A particle in a wavy disc with the harmonics 1 and 5

A hard wall follows (ρ cos t, ρ sin t), with ρ = 1 + 0.4 cos t + 0.05 cos 5t. Bound the lowest eigenvalue λ of the continuum −∇² inside.

Bounds, including those on the sums u and v, are rounded outwards (lower ones down, upper ones up). Percentages come from the printed bounds.

The area is 1.08125π, so Faber–Krahn gives λ ≥ 5.348. In polar coordinates, these two sums solve −∇²ψ = k²ψ exactly, for k = 2.27 and 2.41:

u = J₀(2.27r) + 0.9 J₁(2.27r) cos θ + 0.2 J₂(2.27r) cos 2θ − 0.2 J₃(2.27r) cos 3θ + 0.52 J₄(2.27r) cos 4θ + 1.1 J₅(2.27r) cos 5θ
v = J₀(2.41r) + 1.2 J₁(2.41r) cos θ + 0.11 J₂(2.41r) cos 2θ − 0.06 J₃(2.41r) cos 3θ + 0.32 J₄(2.41r) cos 4θ + 1.1 J₅(2.41r) cos 5θ

Along the part of the wall that symmetry doesn't repeat, with each term rounded to four decimals and left out if that gives zero:

t | r | u on the wall | v on the wall
0° | 1.450 | −0.3424 + 0.2017 + 0.0957 − 0.0715 + 0.0900 + 0.0694 = 0.0429 | −0.3794 + 0.1676 + 0.0505 − 0.0232 + 0.0651 + 0.0879 = −0.0315
15° | 1.399 | −0.3139 + 0.2354 + 0.0839 − 0.0480 + 0.0407 + 0.0155 = 0.0136 | −0.3592 + 0.2211 + 0.0450 − 0.0157 + 0.0296 + 0.0198 = −0.0594
30° | 1.303 | −0.2455 + 0.2763 + 0.0485 − 0.0329 − 0.0386 = 0.0078 | −0.3039 + 0.2962 + 0.0267 − 0.0242 − 0.0496 = −0.0548
45° | 1.247 | −0.1979 + 0.2540 + 0.0394 − 0.0575 − 0.0262 = 0.0118 | −0.2622 + 0.2857 + 0.0132 − 0.0425 − 0.0338 = −0.0396
60° | 1.225 | −0.1771 + 0.1872 − 0.0476 + 0.0538 − 0.0271 + 0.0171 = 0.0063 | −0.2434 + 0.2140 − 0.0267 + 0.0180 − 0.0201 + 0.0221 = −0.0361
75° | 1.152 | −0.1037 + 0.1087 − 0.0798 + 0.0337 + 0.0222 + 0.0253 = 0.0064 | −0.1751 + 0.1297 − 0.0453 + 0.0114 + 0.0166 + 0.0328 = −0.0299
90° | 1.000 | 0.0718 − 0.0817 + 0.0276 = 0.0177 | −0.0027 − 0.0476 + 0.0209 = −0.0294
105° | 0.848 | 0.2671 − 0.1352 − 0.0582 − 0.0166 + 0.0077 − 0.0063 = 0.0585 | 0.1985 − 0.1781 − 0.0345 − 0.0058 + 0.0059 − 0.0083 = −0.0223
120° | 0.775 | 0.3637 − 0.2612 − 0.0296 − 0.0186 − 0.0055 − 0.0021 = 0.0467 | 0.3006 − 0.3490 − 0.0177 − 0.0065 − 0.0042 − 0.0028 = −0.0796
135° | 0.753 | 0.3932 − 0.3680 − 0.0122 − 0.0099 + 0.0026 = 0.0057 | 0.3321 − 0.4936 − 0.0043 − 0.0076 + 0.0035 = −0.1699
150° | 0.697 | 0.4657 − 0.4427 + 0.0252 − 0.0037 + 0.0022 = 0.0467 | 0.4098 − 0.5991 + 0.0152 − 0.0029 + 0.0029 = −0.1741
165° | 0.601 | 0.5865 − 0.4652 + 0.0344 + 0.0066 + 0.0021 − 0.0003 = 0.1641 | 0.5408 − 0.6376 + 0.0209 + 0.0023 + 0.0016 − 0.0004 = −0.0724
180° | 0.550 | 0.6467 − 0.4592 + 0.0341 + 0.0073 + 0.0030 − 0.0008 = 0.2311 | 0.6067 − 0.6330 + 0.0208 + 0.0026 + 0.0024 − 0.0011 = −0.0016

A fine grid with a bound on the second derivative proves u ≥ 0.0041 and v ≤ −0.0015 on the whole wall. As v(0) = 1, a nodal domain of v lies inside, so λ ≤ 2.41² = 5.8081. If u were negative somewhere inside, that nodal domain would have the level 2.27², and so by Faber–Krahn an area of at least 1.122π. The area 1.08125π is too small. So u is positive, and by Barta λ ≥ 2.27² = 5.1529, which falls short of the first bound. Linear programs for the coefficients, which must leave a margin for the gaps in the grid, give:

highest order | lower | upper | gap/upper | time
0 | 2.75 | none found | – | 0.2 s
1 | 4.65 | 6.01 | 23% | 0.3 s
2 | 4.89 | 5.93 | 18% | 0.3 s
4 | 5.14 | 5.70 | 9.8% | 0.4 s
7 | 5.27 | 5.58 | 5.6% | 0.8 s
11 | 5.386 | 5.466 | 1.5% | 1.3 s
17 | 5.387 | 5.464 | 1.4% | 1.8 s

The best lower bound, 5.387, beats Faber–Krahn by 0.73%.